Contact forces on a line: energy bounds for AABBC with masses 1 : 1 : 1

Particles on a continuous line, at zero total momentum, have H = Σpᵢ²/2mᵢ − Σgᵢⱼ δ(xᵢ − xⱼ), with ħ = 1, masses m_A = 1, m_B = 1 and m_C = 1, and couplings g_AA = 3, g_AB = 1, g_AC = −1, g_BB = 0 and g_BC = 2. Like particles are bosons. Bound the bottom E of the spectrum of AABBC, and test its stability.

Bounds given as decimals are rounded outwards (lower ones down, upper ones up), and decimal values of ε down. Percentages come from the printed numbers.

Pairs. If the kinetic energy is shared out as Σaᵢⱼpᵢⱼ², with pᵢⱼ conjugate to xᵢ − xⱼ, each attractive pair contributes at least −g²/4a. With μ the reduced mass, the naive a = 1/(8μ) drops the pairs' overall motion, and Hall and Post's a = (mᵢ + mⱼ)/(2μΣm) does not. Their optimized version also mixes spectators' momenta into each pᵢⱼ (particles are numbered alphabetically). Percentages are gaps to the best upper bound, relative to its size.
The attractive pairs AA, AB and BC get a = (1/4, 1/4, 1/4) and E ≥ −9 + 4 × (−1) + 2 × (−4) = −21 (268%), or a = (2/5, 2/5, 2/5) and E ≥ −45/8 + 4 × (−5/8) + 2 × (−5/2) = −105/8 (130%). With p₁₂ = (p₁ − p₂)/2, p₁₃ = (p₁ − p₃)/2 + (47/236)p₂ + (17/236)p₄ − (39/472)p₅ and p₃₅ = (p₃ − p₅)/2 + (31/456)(p₁ + p₂) − (7/76)p₄, the shares can be a = (0.86519, 0.37225, 0.73069), rounded down, and E ≥ −8.025 (41%).

Orderings. Cut space into the orderings of the particles, and split each contact's g into shares y and y′ for the two orderings that meet there. In one ordering, give the particles numbers u that step up by y from left to right. Completing the squares |∂ᵢΨ + 2mᵢuᵢΨ|², with Σmu shifted to 0, absorbs those shares and leaves the energy ε = −2[Σmu² − (Σmu)²/Σm], so E ≥ min ε. One choice is y = g/2. Another is Barta's, 2mᵢuᵢ = −∂ᵢ ln ψ for ψ = exp(−Σκᵢⱼ|xᵢ − xⱼ|) with κ = μg, and then ε is ψ's local energy. Mirror images are counted together.
Here κ = 3/2 (AA), 1/2 (AB), −1/2 (AC), 0 (BB) and 1 (BC).
ordering | ε for y = g/2 | 2mu from ψ | its ε
AABBC | −48/5 | −2, 1, 0, 0, 1 | −3
AABCB | −92/5 | −2, 1, 0, −1, 2 | −5
AACBB | −28/5 | −2, 1, −3, 2, 2 | −11
ABABC | −37/5 | −2, −1, 2, 0, 1 | −5
ABACB | −13/5 | −2, −1, 2, −1, 2 | −7
ABBAC | −1 | −2, −1, −1, 3, 1 | −8
ABBCA | −13/5 | −2, −1, −1, 2, 2 | −7
ABCAB | −17/5 | −2, −1, 0, 1, 2 | −5
ABCBA | −13 | −2, −1, 0, 1, 2 | −5
ACABB | −1 | −2, −2, 0, 2, 2 | −8
ACBAB | −5 | −2, −2, 1, 1, 2 | −7
BAABC | −83/5 | −2, −1, 2, 0, 1 | −5
BAACB | −43/5 | −2, −1, 2, −1, 2 | −7
BABAC | −13/5 | −2, −1, −1, 3, 1 | −8
BACAB | −1 | −2, −1, 0, 1, 2 | −5
BBAAC | −33/5 | −2, −2, 0, 3, 1 | −9
Halving is limited by AABCB, where u = (0, 3/2, 2, 3, 4) and E ≥ −2[125/4 − (21/2)²/5] = −92/5 (222%). Barta's choice is limited by AACBB, and gives E ≥ −11 (93%).

Best shares. Maximizing min ε, with y + y′ ≥ g at each contact, is a convex problem, whose solution is rounded here. The last column compares its multipliers with the orderings' probabilities in the best one-term trial state, each rounded so that they add up to 1.
ordering | y | ε | probability
AABBC | 1.5, −0.14, 0, 1.06 | −5.976 | 0.119 / 0.180
AABCB | 1.5, −0.41, 0.35, 0.94 | −5.917 | 0.118 / 0.142
AACBB | 1.5, −1.68, 1.65, 0 | −5.950 | 0.120 / 0.063
ABABC | 0.75, 1.14, −0.55, 0.77 | −5.930 | 0.081 / 0.090
ABACB | 0.59, 1.41, −1.45, 1.23 | −5.956 | 0.091 / 0.071
ABBAC | 0.76, 0, 1.55, −0.95 | −5.908 | 0.051 / 0.037
ABBCA | 0.5, 0, 1.39, −0.05 | −5.967 | 0.019 / 0.025
ABCAB | 0.44, 0.7, 0.45, 0.55 | −5.924 | 0.020 / 0.035
ABCBA | 0.45, 0.61, 0.61, 0.45 | −5.983 | 0.010 / 0.015
ACABB | 0.15, 0.68, 0.97, 0 | −5.993 | 0.015 / 0.026
ACBAB | 0.07, 1.3, 0.03, 0.5 | −5.917 | 0.019 / 0.029
BAABC | 0.25, 1.5, −0.53, 0.68 | −5.962 | 0.097 / 0.104
BAACB | 0.41, 1.5, −1.54, 1.32 | −5.945 | 0.103 / 0.082
BABAC | 0.24, 0.41, 1.53, −1.07 | −5.941 | 0.064 / 0.043
BACAB | 0.56, 0.54, 0.54, 0.56 | −6.007 | 0.010 / 0.020
BBAAC | 0, 0.59, 1.5, −1.15 | −5.958 | 0.063 / 0.038
So E ≥ −6.007, and with six decimals in y, E ≥ −5.947 (4.2%, 0.1 s).

Upper bounds. The state exp(−Σ c × gap between neighbours) is continuous if each rate c depends only on the two groups that the gap separates, and an ordering then has weight Π1/c, as does its mirror image.
Barta's ψ has c = 2 (A|ABBC), 2 (B|AABC), 1 (C|AABB), 1 (AA|BBC), 3 (AB|ABC), 4 (AC|ABB), 4 (BB|AAC) and 1 (BC|AAB), and the weighted mean of its ε gives E ≤ −5.138. Rates (2.2, 1.9, 1.5, 1.6, 3.2, 3.9, 3.6, 1.6) give −5.602, and a sum of six such terms gives −5.707 (9.0 s).

Result. The same method bounds the fragments, whose energies are the break-up thresholds. For the whole cluster, −5.947 ≤ E ≤ −5.707. The thresholds obey E(BBC) + E(AA) ≥ −4.394, E(AABB) ≥ −4.249, E(AAB) + E(BC) ≥ −4.220 and E(AABC) ≥ −3.945, and the rest are no lower than the last, so AABBC is stable by at least 1.3.